Sums of squares for the gap of a 6-state chain with a matrix-product ground state

On an infinite chain with the states |0⟩, |1⟩, |2⟩, |3⟩, |4⟩, |5⟩, Ω has amplitudes ⋯A(s₁)A(s₂)⋯, where
A(0) = [[1,0,0], [0,1,0], [0,0,−1]]
A(1) = [[1,0,0], [0,−1,0], [0,0,−1]]
A(2) = [[0,0,0], [1,0,0], [0,0,0]]
A(3) = [[0,1,0], [0,0,−2], [0,0,0]]
A(4) = [[0,0,1], [0,0,0], [0,0,0]]
A(5) = [[0,0,0], [0,0,0], [1,0,0]]
In H = Σhᵢ, each h = 3P₁ + P₂ + 2P₃ + 2P₄ + P₅ + P₆ acts on 2 adjacent sites. The P's project on the spans of these orthogonal vectors (squared norms in brackets):
P₁: φ₁ = |22⟩ (1); φ₂ = |25⟩ (1); φ₃ = |34⟩ (1); φ₄ = |42⟩ (1); φ₅ = |43⟩ (1); φ₆ = |44⟩ (1); φ₇ = |52⟩ (1); φ₈ = |55⟩ (1)
P₂: φ₉ = |00⟩ − |11⟩ (2); φ₁₀ = |01⟩ − |10⟩ (2); φ₁₁ = |32⟩ − |45⟩ (2); φ₁₂ = |00⟩ + |11⟩ − 2|23⟩ − |32⟩ − |45⟩ − 2|54⟩ (12); φ₁₃ = |00⟩ − 6|01⟩ − 6|10⟩ + |11⟩ − 14|23⟩ + 5|32⟩ + 5|45⟩ + 10|54⟩ (420)
P₃: φ₁₄ = |02⟩ + |12⟩ (2); φ₁₅ = |20⟩ − |21⟩ (2); φ₁₆ = |02⟩ − |12⟩ + |35⟩ (3); φ₁₇ = |02⟩ − |12⟩ − 3|20⟩ − 3|21⟩ − 2|35⟩ (24)
P₄: φ₁₈ = |03⟩ + |31⟩ (2); φ₁₉ = |13⟩ − |30⟩ (2); φ₂₀ = |03⟩ − |13⟩ + 8|24⟩ − |30⟩ − |31⟩ (68)
P₅: φ₂₁ = |04⟩ − |14⟩ (2); φ₂₂ = |40⟩ − |41⟩ (2); φ₂₃ = |04⟩ + |14⟩ + |33⟩ (3); φ₂₄ = |04⟩ + |14⟩ − 2|33⟩ + 3|40⟩ + 3|41⟩ (24)
P₆: φ₂₅ = |05⟩ − |15⟩ (2); φ₂₆ = |50⟩ − |51⟩ (2); φ₂₇ = |05⟩ + |15⟩ + |50⟩ + |51⟩ (4)
Bound the bulk gap Δ.

All bounds are rounded outwards (lower ones down, upper ones up). The percentage width comes from the printed bounds.

The entries of A(s₁)A(s₂) give the 2-site states that occur in Ω:
(1,1): |00⟩ + |01⟩ + |10⟩ + |11⟩ + |32⟩ + |45⟩
(1,2): |03⟩ + |13⟩ + |30⟩ − |31⟩
(1,3): |04⟩ + |14⟩ − 2|33⟩ − |40⟩ − |41⟩
(2,1): |02⟩ − |12⟩ + |20⟩ + |21⟩ − 2|35⟩
(2,2): |00⟩ − |01⟩ − |10⟩ + |11⟩ + |23⟩
(2,3): −2|03⟩ + 2|13⟩ + |24⟩ + 2|30⟩ + 2|31⟩
(3,1): −|05⟩ − |15⟩ + |50⟩ + |51⟩
(3,2): |53⟩
(3,3): |00⟩ + |01⟩ + |10⟩ + |11⟩ + |54⟩
They span 9 of 36 dimensions. Products of length 2 span all 3×3 matrices and 3 sites have exactly 9 zero-energy states. So on any longer stretch those differ only by their end indices, and Ω is the infinite chain's only one.

The transfer map E(X) = ΣA(s)XA(s)ᵀ is [[2,1,1], [1,2,4], [1,0,2]] on X₁₁,X₂₂,X₃₃, [[0,−2], [0,0]] on X₁₂,X₂₃ (likewise transposed) and −2 on X₁₃ (likewise transposed). From (x + 2)²x⁴(x − 4)(x² − 2x + 2) = 0 its top eigenvalue is λ = 4, with left eigenvector L = diag(2, 1, 3) and right R = diag(2, 3, 1). The next in modulus is −2, so the correlation length is 1.44.

Upper bound. Superpose, with phases zˣ = e^(ikx), the states in which site x has B in place of A, where B(0) = 3e₁₃, B(1) = 3e₁₃, B(2) = 0, B(3) = 0, B(4) = 0, B(5) = −e₁₁ in matrix units eᵢⱼ. A term of H feels only the copies with B under it, and each φ with N ≠ 0 contributes:
φ | N = ⟨φ|BA + zAB⟩ | weight × tr(N†LNR)/‖φ‖²
φ₂ | −ze₂₁ | 6
φ₈ | −ze₃₁ | 18
φ₁₂ | (−4+6z)e₁₃ | 26/3 − 8 cos k
φ₁₃ | (20−30z)e₁₃ | 130/21 − (40/7) cos k
φ₁₇ | −18ze₂₃ | 27
φ₂₇ | (4−2z)e₁₁ + 6ze₃₃ | 47 − 16 cos k
The sum 790/7 − (208/7) cos k, over λ²tr(LR) = 160, is the energy per site: 499/560 at k = π. Copies 0,1,2,3 sites apart overlap by 1, −3/5, 3/10, −3/20, and the Fourier sum of all overlaps is the squared norm per site, 17/5. So Δ ≤ 0.263. The single mode Σₓe^(ikx)(Oₓ − ⟨O⟩)Ω with O = |0⟩⟨4| and k = π gives 85/112. Optimizing B on 1, 2 sites (45, 270 parameters, 0.3 s) gives Δ ≤ 0.258, 0.237 at k = π.

Lower bounds. Let εₘ be the least nonzero level of m consecutive terms with open ends. Terms more than 1 apart commute, so their products are ≥ 0, and ‖h‖ ≤ 3. Squaring the block and adding its translates, as Knabe did, then gives Δ ≥ (mεₘ − 3)/(m − 1), which no length below makes positive. More flexibly, a semidefinite program makes Σᵢⱼhᵢhⱼ/(m − |i − j|) − γΣhᵢ/m + Y⊗1 − 1⊗Y ≥ 0 on the block, where Y acts on the excited states of m − 1 terms, within each class of strings that they connect. Over all translates Y cancels and only distant products are missing, so H² ≥ γH and Δ ≥ γ.
m | largest matrix | εₘ ≥ | unknowns in Y | γ | seconds
2 | 37 | 0.2412 | 55 | fails (≈ −0.31) | 0.1
3 | 192 | 0.2376 | 2284 | 0.131 | 11

What mattered at m = 3. Each version of that inequality is limited by a worst block state (uncertified), whose products at distance 0, 1, … add up to about the best γ, in units of its energy. With Y = 0 it has 23, 57, 20% of its energy on successive terms, whereas Y forces equal shares.
version | % of its energy in the leading parts of h | products by distance | γ
Y = 0 | P₅: 51, P₄: 19, P₁: 15, P₂: 14, the rest: 1 | 1.496, −1.915, 0.160 | none
no products beyond distance 1 | P₅: 45, P₂: 22, P₁: 16, P₄: 15, the rest: 2 | 1.489, −1.622 | none
full | P₂: 29, P₆: 27, P₁: 15, P₅: 13, the rest: 16 | 1.465, −1.428, 0.094 | 0.131
The best trial state puts 19, 12, 1, 36, 32, <1% of its energy in P₁, P₂, P₃, P₄, P₅, P₆.

So 0.131 ≤ Δ ≤ 0.237, a width of 45% of the upper bound. A ring of 5 sites has gap 0.328 (uncertified), but these bounds are for the infinite chain.